Raising a 2-RDM bound without knowing the answer: 8 electrons in 7 orbitals of the molecule CCC=CN

The molecule C₄H₉N (SMILES CCC=CN, with its heavy atoms numbered from the left). Bond lengths in Å: C2–C3 1.50; C3–C4 1.33; C3–H11 1.08. We keep 8 electrons in 7 localized RHF/6-31G orbitals, and freeze the other 32. Filled in the mean field: 1 = σ(C2–C3), 2 = σ(C3–H11), 3 = sp(N), 4 = π(C3–C4). Empty: 5 = π*(C3–C4), 6 = σ*(C3–H11), 7 = σ*(C2–C3).

H = Σ h_pq E_pq + ½ Σ (pq|rs)(E_pq E_rs − δ_qr E_ps), where E_pq = a_p†a_q + b_p†b_q, and a and b annihilate up and down electrons. Our bounds are for this finite model, defined by these rounded integrals, with h_pq = h_qp, (pq|rs) = (qp|rs) = (rs|pq) and all others zero. Repulsion integrals under 10 were replaced by their mean field. All energies are in millihartree.
h11 = −3289, h22 = −3277, h33 = −2380, h44 = −2820, h55 = −2522, h66 = −2399, h77 = −2321, h12 = −141, h13 = −2, h14 = 7, h16 = −46, h17 = 368, h23 = 3, h24 = −1, h26 = −350, h27 = 29, h34 = 7, h35 = −115, h45 = −287, h56 = 2, h57 = 5, h67 = 6
(11|11) = 695, (11|22) = 400, (11|33) = 175, (11|44) = 380, (11|55) = 377, (11|66) = 416, (11|77) = 640, (22|22) = 685, (22|33) = 203, (22|44) = 380, (22|55) = 379, (22|66) = 643, (22|77) = 407, (33|33) = 666, (33|44) = 256, (33|55) = 302, (33|66) = 200, (33|77) = 177, (44|44) = 456, (44|55) = 458, (44|66) = 383, (44|77) = 377, (55|55) = 490, (55|66) = 384, (55|77) = 377, (66|66) = 652, (66|77) = 424, (77|77) = 639
(12|12) = 16, (14|14) = 20, (15|15) = 20, (16|16) = 20, (17|17) = 153, (24|24) = 20, (25|25) = 22, (26|26) = 159, (27|27) = 20, (35|35) = 35, (45|45) = 134, (46|46) = 13, (47|47) = 14, (56|56) = 17, (57|57) = 18, (67|67) = 23
(11|12) = 14, (11|26) = 98, (11|27) = −30, (11|34) = 24, (11|35) = 42, (11|45) = 107, (22|12) = 20, (22|16) = 28, (22|17) = −96, (22|34) = 21, (22|35) = 36, (22|45) = 109, (33|17) = −24, (33|26) = 12, (33|27) = 10, (33|34) = −13, (33|35) = −96, (33|45) = −52, (44|17) = −79, (44|26) = 79, (44|35) = 42, (44|67) = 17, (55|17) = −83, (55|26) = 83, (55|35) = 36, (55|45) = −14, (55|67) = 15, (66|12) = 14, (66|16) = 21, (66|17) = −105, (66|34) = 21, (66|35) = 37, (66|45) = 109, (77|12) = 10, (77|26) = 103, (77|27) = −24, (77|34) = 23, (77|35) = 41, (77|45) = 105
(12|16) = 15, (12|17) = −12, (12|26) = 11, (12|27) = −14, (12|45) = 13, (12|67) = −14, (14|15) = 19, (14|25) = 11, (14|47) = −15, (14|57) = −17, (15|24) = 10, (15|25) = 12, (15|47) = −15, (15|57) = −18, (16|27) = −13, (16|67) = −19, (17|26) = −42, (17|35) = −11, (17|45) = −38, (24|25) = 21, (24|46) = 14, (24|56) = 16, (25|46) = 15, (25|56) = 17, (25|57) = −10, (26|35) = 14, (26|45) = 37, (26|67) = 11, (27|67) = 17, (34|45) = 29, (46|56) = 15, (47|57) = 15

We want a good lower bound on the energy E of the lowest singlet, and will compare with a trial state only at the end. The variational 2-RDM (two-electron reduced density matrix) lower bound, or bootstrap, is a semidefinite program. Its unknowns are the one- and two-body moments (expectation values), and it minimizes ⟨H⟩ under conditions that the true state meets. The moments that it finds, the minimizer, need not be those of any state. They can be taken real, and averaged over spin rotations. We start with the sum rules ⟨N⟩ = 8, ⟨E_pq N⟩ = 8⟨E_pq⟩ and ⟨S²⟩ = 0, and with ⟨O†O⟩ ≥ 0 for every O that removes two electrons (the P condition), adds two (Q) or moves one (G). At each step we try further conditions, going on to larger ones, up to a limit, if none gains much. We shortlist them by their results, and from that list keep the cheapest that gains at least two thirds as much as the best.

For orbital 1, say, α1 = a1†a1, β1 = b1†b1, α1′ = 1 − α1, n1 = E11, m1 = 2 − n1, S1 is its spin, and z1, s1 and d1 project on zero, single and double occupation. Numbers are computed in floating point unless they are called proved. Proved bounds are rounded outwards. Unproved energies and gains can be off by 1 in their last digit, as we round them so that they add up. Working uses the printed numbers, an expectation value given without working uses the unrounded moments, and a 0 may be a small number rounded.

Step 1. P, Q and G give −14030.499. We show a few of the moments, rounded, in units of 10⁻⁵.
moment | meaning | minimizer
n5 | electrons in π*(C3–C4) | 7431
m4 | holes in π(C3–C4) | 7141
m2 | holes in σ(C3–H11) | 2027
m4n5 | holes in π(C3–C4) times electrons in π*(C3–C4) | 14141
m2n6 | holes in σ(C3–H11) times electrons in σ*(C3–H11) | 3906
m1n7 | holes in σ(C2–C3) times electrons in σ*(C2–C3) | 3337
S1·S7 | spin correlation of σ(C2–C3) and σ*(C2–C3) | −94
S2·S6 | spin correlation of σ(C3–H11) and σ*(C3–H11) | −88
S3·S4 | spin correlation of sp(N) and π(C3–C4) | −78
E54² | a pair from π(C3–C4) to π*(C3–C4) | −35925
E62² | a pair from σ(C3–H11) to σ*(C3–H11) | −18627
E71² | a pair from σ(C2–C3) to σ*(C2–C3) | −17180

Erdahl's T1 condition is ⟨O†O + OO†⟩ ≥ 0 for any sum O of products of three annihilators. The three-body terms cancel. T2 is like T1, but for products of a creator followed by two annihilators. The negative eigenvalues of the whole T1 matrix, over spin orbitals, add up to −7860 in those units, with most weight on products of the orbitals 157 (7%), 246 (7%), 256 (7%) and 456 (7%). Those of T2 add up to −42452, led by 5†45 (4%), 5†26 (3%), 4†17 (3%) and 4†45 (3%).

To find the numbered tests, we scan thousands of simple inequalities at the minimizer, and pick a few that it breaks, favouring short ones with a large estimated gain.

(1) This tests the amplitude for moving two electrons from σ(C3–H11) and π*(C3–C4) to π(C3–C4) and σ*(C3–H11) with the T2 operators u = b6†a2a6, v = b7†a2a7 and w = b5†a4a6, writing (u,v) for ⟨u†v + vu†⟩.
(u,u) = ⟨α2α6β6′ + α2′α6′β6⟩ = ⟨α6 − α2′α6 + α2′β6 − α6β6⟩ = 1012 − 1006 + 947 − 962 = −9, which is already impossible
(v,v) = ⟨α2α7β7′ + α2′α7′β7⟩ = ⟨α7 − α2′α7 + α2′β7 − α7β7⟩ = 872 − 120 + 164 − 816 = 100
(w,w) = ⟨α4β5′α6 + α4′β5α6′⟩ = ⟨α6 + α4′β5 − α4′α6 − β5α6⟩ = 1012 + 3513 − 247 − 286 = 3992
(u,v) = ⟨−a6†b7†b6a7⟩ = −38
(u,w) = ⟨−a4†b6†b5a2⟩ = 706
(v,w) = 0
For O = 7u + 2v − w, (O,O) = 49(−9) + 4(100) + 3992 + 28(−38) − 14(706) − 4(0) = −6997, which is impossible.

(2) This tests the amplitude for moving a pair from σ(C2–C3) to σ(C3–H11) with the T1 operators u = a1b1a7 and v = a2b2a7.
(u,u) = ⟨α1β1α7 + α1′β1′α7′⟩ = ⟨α7 + α1′β1′ − α1′α7 − β1′α7⟩ = 872 + 787 − 866 − 803 = −10, which is already impossible
(v,v) = ⟨α2β2α7 + α2′β2′α7′⟩ = ⟨α7 + α2′β2′ − α2′α7 − β2′α7⟩ = 872 + 928 − 120 − 164 = 1516
(u,v) = ⟨a2†b2†b1a1⟩ = 344
For O = 6u − v, (O,O) = 36(−10) + 1516 − 12(344) = −2972, which is impossible.

(3) X = α2′ + β2′ − α6 takes integer values, so X(X − 1) ≥ 0.
⟨½X(X − 1)⟩ = ⟨α6 + α2′β2′ − α2′α6 − β2′α6⟩ = 1012 + 928 − 1006 − 947 = −13, which is impossible.

Braces limit O to some orbitals. Three sets in braces give the orbitals for each of O's three factors. Doublet or quartet limits O to that spin. We can ask that a few orbitals have a positive reduced density matrix, with only the electron numbers and spins that the other orbitals can complete. Its higher moments are new unknowns, shared with any other condition on those orbitals.
A condition's cost is its number of Lagrange multipliers: one for an equation or inequality, and r(r + 1)/2 for each spin block with r rows, which makes 3724 for P, Q and G. Its least eigenvalue is that of its matrix at the current minimizer, in the moments' units, with a row for each distinct product of operators. Its gain is the rise in the bound when we add it and solve again. A density matrix has a row for each allowed state. Higher moments are chosen to make the least eigenvalue as large as possible, even where kept conditions share them.
To search for good orbitals for a type of condition, we estimate the gains of many choices, solve with up to three of the most promising, and list the best. Other candidates may just take the orbitals of a numbered test. In all we solve with 20 conditions, and list 11.
condition | cost | least eigenvalue | gain
(1) alone | 1 | – | 0.495
(2) with any coefficients | 3 | −83 | 0.210
(1) with any coefficients | 6 | −136 | 0.508
density matrix of {2,6} | 15 | −3.4 | 0.011
T1 on {2,6}{2,6}{4,5} | 39 | −244 | 0.892
T2 on {1,6} | 39 | −40 | 0.017
(3) for every choice of orbitals | 42 | – | 0.016
density matrix of {1,2,6} | 105 | −9.8 | 0.473
density matrix of {1,2,7} | 105 | −8.2 | 0.470
T1 on {1,2,6,7} | 220 | −126 | 1.107
doublet T2 on {2,6}†{4,5}{2,4,5,6} | 300 | −358 | 0.957
We keep T1 on {2,6}{2,6}{4,5}, and the bound rises to −14029.607.

Step 2. The unit is now 10⁻⁴. From here on we mostly pick moments that have changed a lot, or that a test below depends on.
moment | meaning | last minimizer | minimizer
d7 | σ*(C2–C3) doubly occupied | 82 | 83
n7 | electrons in σ*(C2–C3) | 174 | 175
S2·S4 | spin correlation of σ(C3–H11) and π(C3–C4) | −5 | −14
S5·S6 | spin correlation of π*(C3–C4) and σ*(C3–H11) | −2 | −14
E64² | a pair from π(C3–C4) to σ*(C3–H11) | 45 | −273

The negative eigenvalues of T1 add up to −637, led by 157 (11%), 127 (7%), 147 (7%) and 445 (6%). Those of T2 add up to −3419, led by 5†26 (4%), 4†17 (3%), 5†45 (3%) and 4†26 (3%).

(4) The spin of σ(C3–H11) can couple to σ*(C2–C3) only while that holds one electron, and S2·S7 is −¾ in a singlet and ¼ in a triplet. So S2·S7 ≤ ¼ s7.
⟨¼ s7 − S2·S7⟩ = ¼(10) − 6 = −3.5, which is impossible.

(5) This tests the amplitude for moving two electrons from σ(C2–C3) and π*(C3–C4) to π(C3–C4) and σ*(C2–C3) with the T2 operators u = b7†a1a7, v = b2†a1a2 and w = b5†a4a7.
(u,u) = ⟨α1α7β7′ + α1′α7′β7⟩ = ⟨α7 − α1′α7 + α1′β7 − α7β7⟩ = 88 − 86 + 80 − 83 = −1, which is already impossible
(v,v) = ⟨α1α2β2′ + α1′α2′β2⟩ = ⟨β2′ + α1′α2′ − α1′β2′ − α2′β2′⟩ = 98 + 13 − 18 − 84 = 9
(w,w) = ⟨α4β5′α7 + α4′β5α7′⟩ = ⟨α7 + α4′β5 − α4′α7 − β5α7⟩ = 88 + 343 − 19 − 26 = 386
(u,v) = ⟨−a2†b7†b2a7⟩ = 4
(u,w) = ⟨−a4†b7†b5a1⟩ = −64
(v,w) = 0
For O = 7u − v + w, (O,O) = 49(−1) + 9 + 386 − 14(4) + 14(−64) − 2(0) = −606, which is impossible.

The Brillouin conditions are ⟨[H, E_pq]⟩ = 0, which holds in any eigenstate. The stability condition is ⟨[O†, [H, O]]⟩ ≥ 0 for every combination O of the E_pq, which keeps N and S and so can't lower the energy.
We solve with 19 conditions, and list 11.
condition | cost | least eigenvalue | gain
(5) alone | 1 | – | 0.360
(4) alone | 1 | – | 0.022
Brillouin conditions | 21 | – | 0.002
T2 on {1,7} | 39 | −1.2 | 0.010
(4) for every choice of orbitals | 42 | – | 0.038
density matrix of {1,2,7} | 105 | −0.74 | 0.353
T1 on {1,2,6,7} | 220 | −11 | 0.938
T2 on {2,5,7}†{1,4}{2,7} | 378 | −12 | 0.380
T1 on {1,7}{1,2,7}{2,4,5,6,7} | 583 | −23 | 1.562
doublet T2 on {1,2,7}†{1,7}{3,4,5} | 666 | −32 | 0.769
stability condition | 1225 | – | 0.000
We keep T1 on {1,7}{1,2,7}{2,4,5,6,7}, and the bound rises to −14028.045.

Step 3. The unit is now 10⁻⁵.
moment | meaning | last minimizer | minimizer
n6 | electrons in σ*(C3–H11) | 1901 | 1863
z2 | σ(C3–H11) empty | 843 | 821
S2·S3 | spin correlation of σ(C3–H11) and sp(N) | 11 | −36
S5·S7 | spin correlation of π*(C3–C4) and σ*(C2–C3) | −48 | −132
E74² | a pair from π(C3–C4) to σ*(C2–C3) | −1063 | −3091

The negative eigenvalues of T1 add up to −4716, led by 455 (8%), 445 (8%), 456 (6%) and 267 (6%). Those of T2 add up to −26887, led by 2†45 (4%), 5†26 (4%), 4†26 (4%) and 4†17 (4%).

(6) This tests the amplitude for moving a pair from σ(C3–H11) to π(C3–C4) with the T1 operators u = a2b2a6, v = a1b1a6 and w = a4b4a6.
(u,u) = ⟨α2β2α6 + α2′β2′α6′⟩ = ⟨α6 + α2′β2′ − α2′α6 − β2′α6⟩ = 931 + 821 − 921 − 845 = −14, which is already impossible
(v,v) = ⟨α1β1α6 + α1′β1′α6′⟩ = ⟨α6 + α1′β1′ − α1′α6 − β1′α6⟩ = 931 + 654 − 75 − 108 = 1402
(w,w) = ⟨α4β4α6 + α4′β4′α6′⟩ = ⟨α6 + α4′β4′ − α4′α6 − β4′α6⟩ = 931 + 3183 − 179 − 202 = 3733
(u,v) = ⟨a2†b2†b1a1⟩ = 217
(u,w) = ⟨a4†b4†b2a2⟩ = 484
(v,w) = ⟨a4†b4†b1a1⟩ = 290
For O = 12u − v − w, (O,O) = 144(−14) + 1402 + 3733 − 24(217) − 24(484) + 2(290) = −13125, which is impossible.

(7) X = m2 − n6, or 2 less the electrons in σ(C3–H11) and σ*(C3–H11), takes integer values, so X² ≥ X.
⟨X⟩ = ⟨m2 − n6⟩ = 2013 − 1863 = 150
⟨X²⟩ = ⟨m2 + n6 + 2 z2 + 2 d6 − 2 m2n6⟩ = 2013 + 1863 + 2(821) + 2(805) − 2(3533) = 62
⟨½X(X − 1)⟩ = ½(62) − ½(150) = −44, which is impossible.

T2′ extends T2 by letting each of its two squares add its own single annihilators, on any of the same orbitals, to O.
We solve with 26 conditions, and list 12. From a long list like this one we also drop some at random, but never the best of all.
condition | cost | least eigenvalue | gain
density matrix of {2,6} | 15 | −5.6 | 0.022
(7) for every choice of orbitals | 21 | – | 0.022
doublet T2 on {1,2,5}†{6}{2,5,7} | 171 | −78 | 0.046
T1 on {6,7}{1,2,4}{1,2,4} | 192 | −112 | 0.385
T1 on {1,2,6,7} | 220 | −68 | 0.290
T1 on {1,2,4,6} | 220 | −105 | 0.256
T2 on {2,5,6} | 423 | −45 | 0.056
T1 on {1,2,5,6,7} | 875 | −112 | 0.630
density matrix of {1,2,6,7} | 902 | −2.7 | 0.664
density matrices of {1,2,5,6} and {1,2,6,7} | 1804 | −4.1 | 1.009
T2′ on {1,2,4}†{5,6,7}{4,5,6,7} | 1824 | −130 | 0.672
T1 on {2,4,6}{1,2,5,6,7}{1,4,5,6,7} | 2143 | −156 | 0.820
We keep the density matrices of {1,2,5,6} and {1,2,6,7}, and the bound rises to −14027.036.

Step 4.
moment | meaning | last minimizer | minimizer
m1n5 | holes in σ(C2–C3) times electrons in π*(C3–C4) | 940 | 667
m2m4 | holes in σ(C3–H11) times holes in π(C3–C4) | 868 | 460
m2n5 | holes in σ(C3–H11) times electrons in π*(C3–C4) | 1069 | 612
E51² | a pair from σ(C2–C3) to π*(C3–C4) | −1747 | −3172
E75² | a pair from π*(C3–C4) to σ*(C2–C3) | 686 | 879

The negative eigenvalues of T1 add up to −2251, led by 455 (10%), 445 (7%), 456 (7%) and 457 (6%). Those of T2 add up to −12289, led by 5†17 (5%), 4†45 (4%), 4†17 (4%) and 5†45 (4%).

(8) This tests the amplitude for moving a pair from π*(C3–C4) to σ*(C2–C3) with the T2 operators u = b5†a1a7, v = b5†a2a6 and w = b7†a1a5.
(u,u) = ⟨α1β5′α7 + α1′β5α7′⟩ = ⟨α7 + α1′β5 − α1′α7 − β5α7⟩ = 819 + 178 − 757 − 226 = 14
(v,v) = ⟨α2β5′α6 + α2′β5α6′⟩ = ⟨α6 + α2′β5 − α2′α6 − β5α6⟩ = 933 + 164 − 879 − 173 = 45
(w,w) = ⟨α1α5β7′ + α1′α5′β7⟩ = ⟨α5 − α1′α5 + α1′β7 − α5β7⟩ = 3528 − 155 + 692 − 226 = 3839
(u,v) = ⟨a1†a7†a6a2⟩ = 27
(u,w) = ⟨−a7†b7†b5a5⟩ = −440
(v,w) = 0
For O = 12u − 4v + w, (O,O) = 144(14) + 16(45) + 3839 − 96(27) + 24(−440) − 8(0) = −6577, which is impossible.

We solve with 16 conditions, and list 9.
condition | cost | least eigenvalue | gain
(8) with any coefficients | 6 | −43 | 0.101
T2 on {1,5,7} | 423 | −46 | 0.062
T1 on {1,7}{1,2,4,6}{2,4,6,7} | 573 | −45 | 0.141
T1 on {2,4,6}{1,2,5,6,7}{1,4,5,6,7} | 2143 | −67 | 0.141
T2 on {1,4,5,7} | 2380 | −131 | 0.147
doublet T2 on {1,2,4,5,7}†{4,5,7}{1,4,5,7} | 2850 | −124 | 0.113
T2′ on {3,4,5,7} | 2928 | −86 | 0.172
quartet T2 on {1,2,3,4,5}†{1,3,4,5,6,7}{2,3,4,5,6,7} | 5565 | −86 | 0.562
all of T1 | 6958 | −141 | 0.746
We keep quartet T2 on {1,2,3,4,5}†{1,3,4,5,6,7}{2,3,4,5,6,7}, and the bound rises to −14026.474.

Step 5. The unit is now 10⁻⁴.
moment | meaning | last minimizer | minimizer
m1n5 | holes in σ(C2–C3) times electrons in π*(C3–C4) | 67 | 45
m4n7 | holes in π(C3–C4) times electrons in σ*(C2–C3) | 54 | 35
n5n7 | electrons in π*(C3–C4) times electrons in σ*(C2–C3) | 75 | 46
E54² | a pair from π(C3–C4) to π*(C3–C4) | −3484 | −3499
E52E64 | electrons from σ(C3–H11) to π*(C3–C4) and from π(C3–C4) to σ*(C3–H11) | −269 | −312

The negative eigenvalues of T1 add up to −43, led by 455 (11%), 445 (8%), 167 (7%) and 456 (7%). Those of T2 add up to −254, led by 5†45 (8%), 4†45 (7%), 1†37 (4%) and 5†17 (3%).

We solve with 9 conditions, and list 6.
condition | cost | least eigenvalue | gain
density matrix of {1,2,5,7} | 902 | −0.04 | 0.114
T1 on {1,2,4,5,6,7} | 2695 | −1.8 | 0.091
all of T1 | 6958 | −3.5 | 0.232
T2 on {1,2,4,5,7} | 9150 | −2.5 | 0.036
T2′ on {1,2,5,6,7} | 10455 | −0.51 | 0.070
T2 on {1,2,5,6,7}†{1,2,4,5}{3,4,5,6,7} | 19945 | −3.4 | 0.236
We keep all of T1, and the bound rises to −14026.242.

We stop here, as the conditions' gains have become small next to their total so far.

How much is still missing? The bound has risen by 4.257, while the sum of T2's negative eigenvalues, in units of 10⁻⁴, has gone from −4245 to −96. But that sum can't see what T2 itself misses, so a small one doesn't mean a small gap. To know, we need an upper bound.
A configuration lists the number of electrons in each orbital. The upper bound comes from a trial state, here the lowest singlet eigenvector, at −14025.834. Its main configurations, with their weights rounded down, are 2222000 94.8%, 2220200 3.0%, 2022020 0.71%, 0222002 0.58%, 2121110 0.17%, 1221101 0.16%. So the gap was 4.665 and is now 0.408, with 91% of it closed.

These five additions cost 14949. Leaving out each addition in turn would lose 0.000, 0.000, 0.146, 0.048 and 0.232. So T1 on {1,7}{1,2,7}{2,4,5,6,7}, for one, could now be dropped. For comparison, P, Q and G would leave 0.662 with all of T1 at a cost of 6958, or 0.047 with all of T2′ at a cost of 74781.

For the conditions that we kept, the Lagrange multipliers write H as a constant plus terms with nonnegative expectation values (a sum-of-squares certificate, too long to print). Rounding them and the trial state, checking in exact arithmetic and rounding the result outwards proves −14026.243 ≤ E ≤ −14025.833.
Evaluating the certificate in the trial state shows where the remaining gap is, rounded so as to add up: 0.003 in P, 0.030 in Q, 0.164 in G, 0.025 in the density matrices of {1,2,5,6} and {1,2,6,7}, 0.086 in quartet T2 on {1,2,3,4,5}†{1,3,4,5,6,7}{2,3,4,5,6,7} and 0.100 in all of T1. The other conditions have under 0.001 each.